A one-dimensional mixture of two Bose gases and two Fermi gases with contact repulsion

Spinless particles fill an infinite line, with ħ = 1, total density 1 and pair potentials λc δ(x − x′). We bound the ground-state energy per particle, E, at λ = 0.05, 0.1, 0.5 and 2.

Species | Density | Mass | c with A | c with B | c with C | c with D
A (boson) | 0.1 | 1 | 5 | 1 | 0 | 4
B (boson) | 0.2 | 1 | 1 | 3 | 2 | 0
C (fermion) | 0.6 | 4 | 0 | 2 | – | 3
D (fermion) | 0.1 | 5 | 4 | 0 | 3 | –

Bounds on E and e(γ) are rounded outwards (lower ones down, upper ones up). Gaps come from the printed numbers.

A Lieb–Liniger gas of density n, inverse mass μ and coupling g has the energy density μn³e(γ)/2, with γ = g/(μn). Here e rises from γ at weak coupling to π²/3, and is enclosed from its integral equation, at the unrounded γ. The lowest state of any symmetry is bosonic, so this is a lower bound for any set of species that share μ and g. Split H into such pieces, where the μ's of those that hold a species add to at most its 1/mass, and the g's of those that hold a pair to at most its λc. The pieces' energies add to a lower bound. Like fermions never meet, so their coupling counts as ∞.

λ | Piece | n | μ | g | γ | e(γ) ≥ | Energy
0.05 | AB | 0.3 | 0.81 | 0.05 | 0.206 | 0.16888 | 0.00185
0.05 | AD | 0.2 | 0.187 | 0.2 | 5.35 | 1.8242 | 0.00136
0.05 | BC | 0.8 | 0.016 | 0.1 | 7.81 | 2.1281 | 0.00872
0.05 | CD | 0.7 | 0.0126 | 0.15 | 17.0 | 2.6417 | 0.00571
0.05 | C | 0.6 | 0.2214 | ∞ | ∞ | 3.2898 | 0.07866
0.05 | D | 0.1 | 0.0004 | ∞ | ∞ | 3.2898 | 7×10⁻⁷
So E ≥ 0.0963.
0.1 | AB | 0.3 | 0.83 | 0.1 | 0.402 | 0.3039 | 0.00341
0.1 | AD | 0.2 | 0.17 | 0.4 | 11.8 | 2.421 | 0.00165
0.1 | BC | 0.8 | 0.031 | 0.2 | 8.06 | 2.152 | 0.01708
0.1 | CD | 0.7 | 0.025 | 0.3 | 17.1 | 2.646 | 0.01134
0.1 | C | 0.6 | 0.194 | ∞ | ∞ | 3.289 | 0.06891
0.1 | D | 0.1 | 0.005 | ∞ | ∞ | 3.289 | 0.00001
So E ≥ 0.1024.
0.5 | AB | 0.3 | 0.85 | 0.5 | 1.96 | 1.036 | 0.0119
0.5 | AD | 0.2 | 0.096 | 1.8 | 93.8 | 3.153 | 0.0012
0.5 | BC | 0.8 | 0.146 | 1 | 8.56 | 2.197 | 0.0821
0.5 | CD | 0.7 | 0.104 | 1.5 | 20.6 | 2.738 | 0.0488
0.5 | A | 0.1 | 0.054 | 0.2 | 37.0 | 2.962 | 0.0001
So E ≥ 0.144. Unused coupling: AD 0.2.
2 | AB | 0.3 | 0.75 | 2 | 8.89 | 2.225 | 0.0225
2 | AD | 0.2 | 0.2 | 7.5 | 188 | 3.220 | 0.0026
2 | BC | 0.8 | 0.25 | 4 | 20.0 | 2.724 | 0.1743
2 | A | 0.1 | 0.05 | 0.5 | 100 | 3.162 | 0.0001
So E ≥ 0.199. Unused coupling: AD 0.5, CD 6.

From above, a group of species shares one Lieb–Liniger wavefunction, with μ averaged over its particles and g over its pairs. Groups that overlap are independent, and add the mean field λc n n′ for each two of their species. Separate domains divide the line; n is then the density inside one, and its energy is weighted by its share.

λ | Group | Domain (share) | n | μ | g | γ | e(γ) ≤ | Energy
0.05 | A | 1 (1) | 0.1 | 1 | 0.25 | 2.50 | 1.212 | 0.00061
0.05 | B | 1 (1) | 0.2 | 1 | 0.15 | 0.750 | 0.5103 | 0.00204
0.05 | C | 1 (1) | 0.6 | 0.25 | ∞ | ∞ | 3.290 | 0.08883
0.05 | D | 1 (1) | 0.1 | 0.2 | ∞ | ∞ | 3.290 | 0.00033
Mean field adds 0.02400, so E ≤ 0.1159.
0.1 | A | 1 (1) | 0.1 | 1 | 0.5 | 5.00 | 1.769 | 0.00088
0.1 | B | 1 (1) | 0.2 | 1 | 0.3 | 1.50 | 0.8624 | 0.00345
0.1 | C | 1 (1) | 0.6 | 0.25 | ∞ | ∞ | 3.290 | 0.08883
0.1 | D | 1 (1) | 0.1 | 0.2 | ∞ | ∞ | 3.290 | 0.00033
Mean field adds 0.04800, so E ≤ 0.1415.
0.5 | A | 1 (0.76) | 5/38 | 1 | 2.5 | 19.0 | 2.700 | 0.0023
0.5 | C | 1 (0.76) | 15/19 | 0.25 | ∞ | ∞ | 3.290 | 0.1538
0.5 | B | 2 (0.24) | 5/6 | 1 | 1.5 | 1.80 | 0.9788 | 0.0680
0.5 | D | 2 (0.24) | 5/12 | 0.2 | ∞ | ∞ | 3.290 | 0.0057
So E ≤ 0.230.
2 | A | 1 (0.69) | 10/69 | 1 | 10 | 69.0 | 3.108 | 0.0033
2 | C | 1 (0.69) | 20/23 | 0.25 | ∞ | ∞ | 3.290 | 0.1866
2 | B | 2 (0.31) | 20/31 | 1 | 6 | 9.30 | 2.259 | 0.0940
2 | D | 2 (0.31) | 10/31 | 0.2 | ∞ | ∞ | 3.290 | 0.0034
So E ≤ 0.288.

Method | λ = 0.05 | λ = 0.1 | λ = 0.5 | λ = 2
E ≥, pieces of one species (0.03 s per λ) | 0.0918 | 0.0934 | 0.098 | 0.102
E ≥, pieces of up to two species (0.08 s) | 0.0963 | 0.1024 | 0.144 | 0.199
E ≥, pieces of up to three species (0.07 s) | 0.0963 | 0.1024 | 0.144 | 0.199
E ≥, pieces of up to four species (0.08 s) | 0.0963 | 0.1024 | 0.144 | 0.199
E ≤, all independent | 0.1159 | 0.1415 | 0.339 | 1.063
E ≤, one group | 0.7732 | 0.7732 | 0.774 | 0.774
E ≤, all apart | 0.2360 | 0.2767 | 0.424 | 0.562
E ≤, best grouping | 0.1159 | 0.1415 | 0.230 | 0.288
best gap/upper bound | 17% | 28% | 37% | 31%